Order of two Bloch levels at Z in a tetragonal lattice with space group P4̄b2

A particle in the infinite continuum has H = −∇² + V, with

V = 0.8 C₁ − 0.4 C₂ + 0.4 C₃
C₁ = cos z
C₂ = sin 2x sin y − sin x sin 2y
C₃ = sin 2x sin y sin z + sin x sin 2y sin z

The coordinates are the phases bᵢ·r of the cell's reciprocal basis, so ∇² = ∂x² + ∂y² + 0.75∂z², with energies in units of ħ²b₁²/2m. Reciprocal vectors G = (h, j, l) have integer entries, and |G|² = h² + j² + 0.75l².

At Bloch vector k = (0, 0, 1/2), sector A is even under (x, y, z) → (−x + π, y + π, z) and (−y + π, −x + π, −z). Sector B is even under (−x + π, y + π, z), and odd under (−y + π, −x + π, −z). Bound their lowest levels, E_A and E_B, and Δ = E_B − E_A.

Bounds are rounded outwards (lower ones down, upper ones up). Percentages, and bounds on Δ for this V, come from the printed numbers.

Term by term V ≥ −(0.8×1 + 0.4×2 + 0.4×2) = −2.4, and subdividing the cell proves V ≥ v = −1.42.

Sector A has symmetrized waves of kinetic energy 0.1875, 1.6875, 2.1875, …, of which eight are needed.

function | kinetic energy t | mean square
f₁ = cos(z/2) | 0.1875 | 1/2
f₂ = cos(3z/2) | 1.6875 | 1/2
f₃ = cos(5z/2) | 4.6875 | 1/2
f₄ = sin 2x sin y cos(z/2) − sin x sin 2y cos(z/2) | 5.1875 | 1/4
f₅ = sin 2x sin y sin(z/2) + sin x sin 2y sin(z/2) | 5.1875 | 1/4
f₆ = sin 2x sin y cos(3z/2) − sin x sin 2y cos(3z/2) | 6.6875 | 1/4
f₇ = sin 2x sin y sin(3z/2) + sin x sin 2y sin(3z/2) | 6.6875 | 1/4
f₈ = sin 2x sin y sin(5z/2) + sin x sin 2y sin(5z/2) | 9.6875 | 1/4

C₁f₁ = (1/2) f₁ + (1/2) f₂
C₂f₁ = f₄
C₃f₁ = (1/2) f₅ + (1/2) f₇
Vf₁ = 0.4 f₁ + 0.4 f₂ − 0.4 f₄ + 0.2 f₅ + 0.2 f₇
C₁f₂ = (1/2) f₁ + (1/2) f₃
C₂f₂ = f₆
C₃f₂ = −(1/2) f₅ + (1/2) f₈
Vf₂ = 0.4 f₁ + 0.4 f₃ − 0.2 f₅ − 0.4 f₆ + 0.2 f₈

So f₁ has energy θ = 0.1875 + 0.4 = 0.5875, and squared couplings (after normalization) w₂ = 0.4² = 0.16, w₄ = 0.4²/2 = 0.08, w₅ = 0.2²/2 = 0.02 and w₇ = 0.2²/2 = 0.02. Orthogonal to f₁ and f₂, H ≥ t + v ≥ 2.1875 − 1.42 = 0.7675. So E = 0.415 is a lower bound if the Schur complement of H − E on f₁ and f₂ is nonnegative. Each other function lowers that by at most the product of its couplings over t + v − E, which leaves 1/2 × [[a, b], [b, c]], with
a = 0.1725 − 0.1/3.3525 − 0.02/4.8525 ≥ 0.1385
c = 1.2725 − 0.16/2.8525 − 0.02/3.3525 − 0.08/4.8525 − 0.02/7.8525 ≥ 1.1914
|b| = |0.4 + 0.02/3.3525| ≤ 0.406
As a > 0 and ac ≥ b², E_A ≥ 0.415. From above, f₁ + u f₂ has energy (0.5875 + 0.8 u + 1.6875 u²)/(1 + u²), and u = −0.33 gives E_A ≤ 0.458.

Sector B starts at t = 0.1875, 1.6875, 2.1875, …, of which eight are needed.

function | t | mean square
g₁ = sin(z/2) | 0.1875 | 1/2
g₂ = sin(3z/2) | 1.6875 | 1/2
g₃ = sin(5z/2) | 4.6875 | 1/2
g₄ = sin 2x sin y cos(z/2) + sin x sin 2y cos(z/2) | 5.1875 | 1/4
g₅ = sin 2x sin y sin(z/2) − sin x sin 2y sin(z/2) | 5.1875 | 1/4
g₆ = sin 2x sin y cos(3z/2) + sin x sin 2y cos(3z/2) | 6.6875 | 1/4
g₇ = sin 2x sin y sin(3z/2) − sin x sin 2y sin(3z/2) | 6.6875 | 1/4
g₈ = sin 2x sin y cos(5z/2) + sin x sin 2y cos(5z/2) | 9.6875 | 1/4

C₁g₁ = −(1/2) g₁ + (1/2) g₂
C₂g₁ = g₅
C₃g₁ = (1/2) g₄ − (1/2) g₆
Vg₁ = −0.4 g₁ + 0.4 g₂ + 0.2 g₄ − 0.4 g₅ − 0.2 g₆
C₁g₂ = (1/2) g₁ + (1/2) g₃
C₂g₂ = g₇
C₃g₂ = (1/2) g₄ − (1/2) g₈
Vg₂ = 0.4 g₁ + 0.4 g₃ + 0.2 g₄ − 0.4 g₇ − 0.2 g₈

Here θ = 0.1875 − 0.4 = −0.2125, and w₂ = 0.4² = 0.16, w₄ = 0.2²/2 = 0.02, w₅ = 0.4²/2 = 0.08 and w₆ = 0.2²/2 = 0.02. Keeping g₁ and g₂, with E = −0.322 below 2.1875 − 1.42:
a = 0.1095 − 0.1/4.0895 − 0.02/5.5895 ≥ 0.0814
c = 2.0095 − 0.16/3.5895 − 0.02/4.0895 − 0.08/5.5895 − 0.02/8.5895 ≥ 1.9433
|b| = |0.4 − 0.02/4.0895| ≤ 0.3952
As a > 0 and ac ≥ b², E_B ≥ −0.322. From above, g₁ + u g₂ has energy (−0.2125 + 0.8 u + 1.6875 u²)/(1 + u²), and u = −0.2 gives E_B ≤ −0.293.

So far −0.78 ≤ Δ ≤ −0.708, which already puts B lower. Now let P project on a sector's n functions of least kinetic energy, listed above or not. Ritz's upper bound ignores the rest. Schur's lower bound keeps the couplings to them, but lowers V to −1.42 among them. Aronszajn's lowers W = V + 1.42 ≥ 0 to WP(PWP)⁻¹PW, and also bounds the second level, which Temple's inequality needs.

sector | n | Ritz (upper) | Schur | Aronszajn | Temple | (upper − best lower)/splitting | time
A | 1 | 0.59 | −0.02 | 0.04 | −0.97 | 74% | 5 ms
A | 3 | 0.458 | 0.415 | 0.416 | 0.339 | 5.6% | 5 ms
A | 7 | 0.454 | 0.417 | 0.418 | 0.351 | 4.8% | 5 ms
A | 17 | 0.42833 | 0.42788 | 0.42789 | 0.42555 | 0.059% | 5 ms
A | 38 | 0.427984 | 0.427951 | 0.427951 | 0.427599 | 0.0044% | 8 ms
A | 84 | 0.42795402 | 0.42795399 | 0.42795399 | 0.42795363 | 4.0×10⁻⁶% | 20 ms
B | 1 | −0.21 | −0.46 | −0.42 | −0.56 | 28% | 5 ms
B | 3 | −0.293 | −0.321 | −0.320 | −0.357 | 3.6% | 5 ms
B | 7 | −0.294 | −0.321 | −0.320 | −0.352 | 3.5% | 5 ms
B | 17 | −0.31556 | −0.31576 | −0.31576 | −0.31649 | 0.027% | 8 ms
B | 38 | −0.315714 | −0.315735 | −0.315735 | −0.315882 | 0.0028% | 11 ms
B | 84 | −0.31573350 | −0.31573352 | −0.31573352 | −0.31573365 | 2.7×10⁻⁶% | 22 ms

Hence −0.74368754 ≤ Δ ≤ −0.74368749, and B is lower. Among all the levels at this k (uncertified), E_A is band 2 and E_B is band 1.

First-order perturbation theory gives Δ = −0.8. Second order gives 0.5875 − 0.16/1.5 − 0.1/5 − 0.02/6.5 ≈ 0.4578 for A, which is provably too high, by about 4.0% of |Δ|. For B it gives −0.2125 − 0.16/1.5 − 0.1/5 − 0.02/6.5 ≈ −0.3422, which is provably too low, by about 3.6% of |Δ|.

With λV in place of V, second order predicts Δ ≈ −0.8 λ.

λ | predicted | certified Δ
−1 | 0.800 | [0.743, 0.744]
0.25 | −0.200 | [−0.200, −0.199]
0.5 | −0.400 | [−0.393, −0.392]
1 | −0.800 | [−0.744, −0.743]
2 | −1.60 | [−1.27, −1.26]
4 | −3.20 | [−1.86, −1.85]